Certified correlations of a spin-(½, ½, 1) Heisenberg strip with three sites and one pentagon per cell

Each cell n ∈ ℤ has spins aₙ, bₙ and cₙ of lengths ½, ½ and 1 (ħ = 1), and

H = Σₙ [1.5 aₙ·bₙ + aₙ·cₙ + cₙ·aₙ₊₁ + bₙ·bₙ₊₁].

Bound the mean of O = bₙ·bₙ₊₁, averaged over n, in every ground state, and then other correlations.

Bounds, including those on probabilities, are rounded outwards (lower ones down, upper ones up). Widths and probabilities come from the printed bounds.

The spectrum of O runs from −0.75 to 0.25. A matrix-product state of bond dimension χ = 48 has energy at most U = −2.0169 per cell. A ground state of H is a trial state for H + tΣₙO, so if that operator's energy is at least L(t), then t⟨O⟩ ≥ L(t) − U.

For t = 2, that operator is the sum of the translates of

K = 1.15 a₂·b₂ + 0.35 a₃·b₃ + a₂·c₂ + 0.8 c₁·a₂ + 0.2 c₂·a₃ + 1.45 b₁·b₂ + 1.55 b₂·b₃.

The lowest sectors of K begin at −3.1362 for total spin ½, −3.128 for 3/2 and −2.759 for 5/2. So ⟨O⟩ ≥ (−3.137 + 2.0169)/2 ≥ −0.561.

For t = −1, take

K = 1.5 a₂·b₂ + a₂·c₂ + c₁·a₂.

The cluster also holds b₁, which this operator leaves free but the sectors count. The sectors of K begin at −1.491 for total spin ½, −(5 + 4√7)/8 ≈ −1.948 for 3/2, −(5 + 4√7)/8 ≈ −1.948 for 5/2 and 1.375 for 7/2. So ⟨O⟩ ≤ (−1.948 + 2.0169)/(−1) ≤ −0.068.

Averaged over translations, any state's density matrix on the consecutive sites a₁, b₁, c₁, a₂, b₂, c₂, a₃, b₃, c₃ (written a₁…c₃) has equal marginals on its first and last six spins. Minimizing the energy over all such matrices, at round values of t picked with hindsight from the optimization below, gives:

t | L(t) | ⟨O⟩
−1 | −1.922 | ≤ −0.094
−0.5 | −1.868 | ≤ −0.297
−0.2 | −1.9923 | ≤ −0.123
2 | −3.024 | ≥ −0.504
5 | −4.500 | ≥ −0.497
10 | −6.985 | ≥ −0.497

With t optimized for each side, and shown rounded, the interval closes as follows. Each row rests on separate certificates, which are not printed. At infinite t, H drops out, which leaves a bound on O alone, such as an end of its spectrum. Widths are fractions of the operator's spectral range.

best cluster tried of each length, by L(0) | L(0) | best t (lower, upper) | ⟨O⟩ | width | time
b₁…c₂ | −2.318 | ∞, −0.624 | −0.75 to −0.241 | 51% | 0.06 s
a₁…c₂ | −2.306 | ∞, −0.622 | −0.75 to −0.242 | 51% | 0.1 s
b₁…b₃ | −2.124 | 56, −0.5919 | −0.500 to −0.263 | 24% | 0.2 s
b₁…c₃ | −2.093 | 13, −0.551 | −0.499 to −0.300 | 20% | 0.3 s
a₁…c₃ | −2.079 | 6.0, −0.558 | −0.497 to −0.308 | 19% | 0.9 s

Without any U, a₁…c₃ allows −0.501 to 0.25; with U = −1.373 (χ = 1), −0.501 to 0.25; with U = −1.859 (χ = 2), −0.501 to −0.026; with U = −1.994 (χ = 4), −0.499 to −0.267; with U = −2.0096 (χ = 8), −0.498 to −0.295.

The same method bounds other means. The last two columns, from the density matrix that gives L(0) and from the trial state, are uncertified.

operator | spectral range | proved on a₁…c₃ | width | at L(0) | trial state
aₙ·bₙ | 1 | −0.289 to −0.043 | 25% | −0.167 | −0.177
aₙ·cₙ | 1.5 | −0.878 to −0.429 | 30% | −0.692 | −0.682
bₙ·bₙ₊₁ | 1 | −0.497 to −0.308 | 19% | −0.440 | −0.388
bₙ·cₙ | 1.5 | −0.139 to 0.285 | 28% | 0.098 | 0.096
bₙ·aₙ₊₁ | 1 | −0.070 to 0.128 | 20% | 0.033 | 0.036
aₙ·aₙ₊₁ | 1 | 0.062 to 0.232 | 17% | 0.166 | 0.148
cₙ·cₙ₊₁ | 3 | 0.548 to 0.992 | 15% | 0.887 | 0.833
bₙ·cₙ₊₁ | 1.5 | −0.202 to 0.254 | 30% | 0.061 | 0.011
cₙ·aₙ₊₂ | 1.5 | −0.565 to −0.012 | 37% | −0.352 | −0.277

These averages over n have consequences. The spins aₙ and cₙ add up to ½ with mean probability 61.9 to 91.9%. The spins bₙ and bₙ₊₁ are entangled for at least some n, as −0.308 < −0.25, the limit for separable states, and form a singlet with mean probability 55.8 to 74.7%. The signs of ⟨bₙ·cₙ⟩, ⟨bₙ·aₙ₊₁⟩ and ⟨bₙ·cₙ₊₁⟩ stay open.